The best order of 6 unequal inverse-square repellers on a ring

6 classical particles move on a circle of radius 1: 1 of kind A (charge q = 2), 2 of kind B (charge q = 4), 1 of kind C (charge q = 6) and 2 of kind D (charge q = 9). A pair at chord distance r adds qq′/r². Find the order in the ground state, and enclose its energy E₀.

Bounds, including the cost of other orders, are rounded outwards (lower ones down, upper ones up), and the closest rival's energy down and its slack up. Percentages come from the printed bounds.

Clusters first. Each pair is best off diametrically opposite, which gives AB 2 × 2, AC 1 × 3, AD 2 × 4.5, BB 1 × 4, BC 2 × 6, BD 4 × 9, CD 2 × 13.5, DD 1 × 20.25. So E₀ ≥ 115.25. The sum of a triple's three such pair energies has the minimum (certified as below) ABB 10.472 (×1), ABC 14.186 (×2), ABD 19.569 (×4), ACD 26.268 (×2), ADD 36.000 (×1), BBC 21.211 (×1), BBD 28.718 (×2), BCD 37.337 (×4), BDD 49.736 (×2), CDD 62.606 (×1). Each pair lies in 4 triples, and dividing the total by 4 gives E₀ ≥ 148.93. The 15 clusters of 4, divided by 6, give 181.99. The 6 clusters of 5, divided by 4, give 215.33.

In a fixed cyclic order a pair's angle θ stays between 0 and 2π, and with r = 2 sin(θ/2) its energy has a second derivative of at least (1/8)qq′. Under shifts δ with Σqδ = 0, the pairs' Taylor terms ½ × (1/8)qq′(δ − δ′)² add up to (17/8)Σqδ², as Σq = 34. So trial angles with net torques G (per radian) bound their whole order by E ≥ E_trial − Σ (2/17)G²/q. Take ADBCBD at 0, 56.4, 121.9, 180, 238.1, 303.6 degrees. For each later particle, a row gives the distance, the pair energy and the torque on that particle, each calculated from the angles.
A₁ | 0.945, 20.15188, 37.583 | 1.748, 2.61705, 1.454 | 2, 3, 0 | 1.748, 2.61705, −1.454 | 0.945, 20.15188, −37.583
D₂ | 1.082, 30.753105, 47.811 | 1.763, 17.381323, 9.32 | 2, 9.001981, −0.134 | 1.666, 29.188861, −19.393
B₃ | 0.971, 25.447361, 45.814 | 1.698, 5.549752, 3.454 | 2, 9.001981, −0.134
C₄ | 0.971, 25.447361, 45.814 | 1.763, 17.381323, 9.32
B₅ | 1.082, 30.753105, 47.811
particle | G | slack
A₁ | 0 | 0
D₂ | −0.021 | 5.8×10⁻⁶
B₃ | 0.131 | 0.00050
C₄ | 0 | 0
B₅ | −0.131 | 0.00050
D₆ | 0.021 | 5.8×10⁻⁶
The rows' pair energies sum to 48.53786 + 86.32527 + 39.999094 + 42.828684 + 30.753105. The minimum for ADBCBD is therefore in [248.4430, 248.4441].

trial for ADBCBD | lower | upper | gap/E₀
equal spacing | 211 | 251 | 16%
equilibrium rounded to 5° | 246.0 | 248.8 | 1.1%
equilibrium rounded to 1° | 248.21 | 248.47 | 0.10%
equilibrium rounded to 0.1° | 248.4430 | 248.4441 | 0.00044%
Measured from the final upper bound, the cluster bounds leave 54%, 40%, 27% and 13%.

The closest rival, ACBDBD, taken at 0, 49, 106.9, 172.5, 238.5, 304.5, has the torques 0.051, −0.141, 0.266, −0.289, 0.187, −0.075, so it can't go below its energy less its slack, 248.726 − 0.005 = 248.721. Certifying all 16 orders (up to rotation and reflection) at their equilibria, in interval arithmetic, took 0.02 s.
rank | order | spacings, each to the nearest degree | E, at least
1 | ADBCBD | 56, 66, 58, 58, 66, 56 | 248.4439
2 | ACBDBD | 49, 58, 66, 66, 66, 56 | 248.726
3 | ADBBCD | 56, 65, 52, 58, 73, 56 | 249.003
4 | ACDBBD | 49, 73, 65, 52, 65, 56 | 249.098
5 | ABDBCD | 43, 65, 66, 58, 73, 55 | 249.335
6 | ABDCBD | 43, 65, 73, 58, 65, 55 | 249.350
7 | ABCDBD | 43, 57, 73, 66, 66, 55 | 249.54
8 | ABDBDC | 43, 65, 66, 66, 73, 48 | 249.90
9 | ACBBDD | 49, 57, 51, 65, 82, 56 | 250.08
10 | ABBDCD | 43, 51, 65, 73, 73, 55 | 250.23
11 | ABCBDD | 43, 57, 58, 66, 82, 55 | 250.33
12 | ABDDBC | 43, 65, 82, 66, 58, 48 | 250.79
13 | ABDCDB | 42, 65, 73, 73, 65, 42 | 250.95
14 | ABBCDD | 43, 51, 57, 73, 82, 55 | 251.08
15 | ABBDDC | 42, 51, 65, 82, 73, 48 | 251.54
16 | ABCDDB | 42, 57, 73, 82, 65, 42 | 251.89
The first equilibrium's energy is at most 248.4440. So 248.4439 ≤ E₀ ≤ 248.4440, and the ground state is ADBCBD. Any inequivalent order costs at least 0.28 more, about 0.11% of E₀.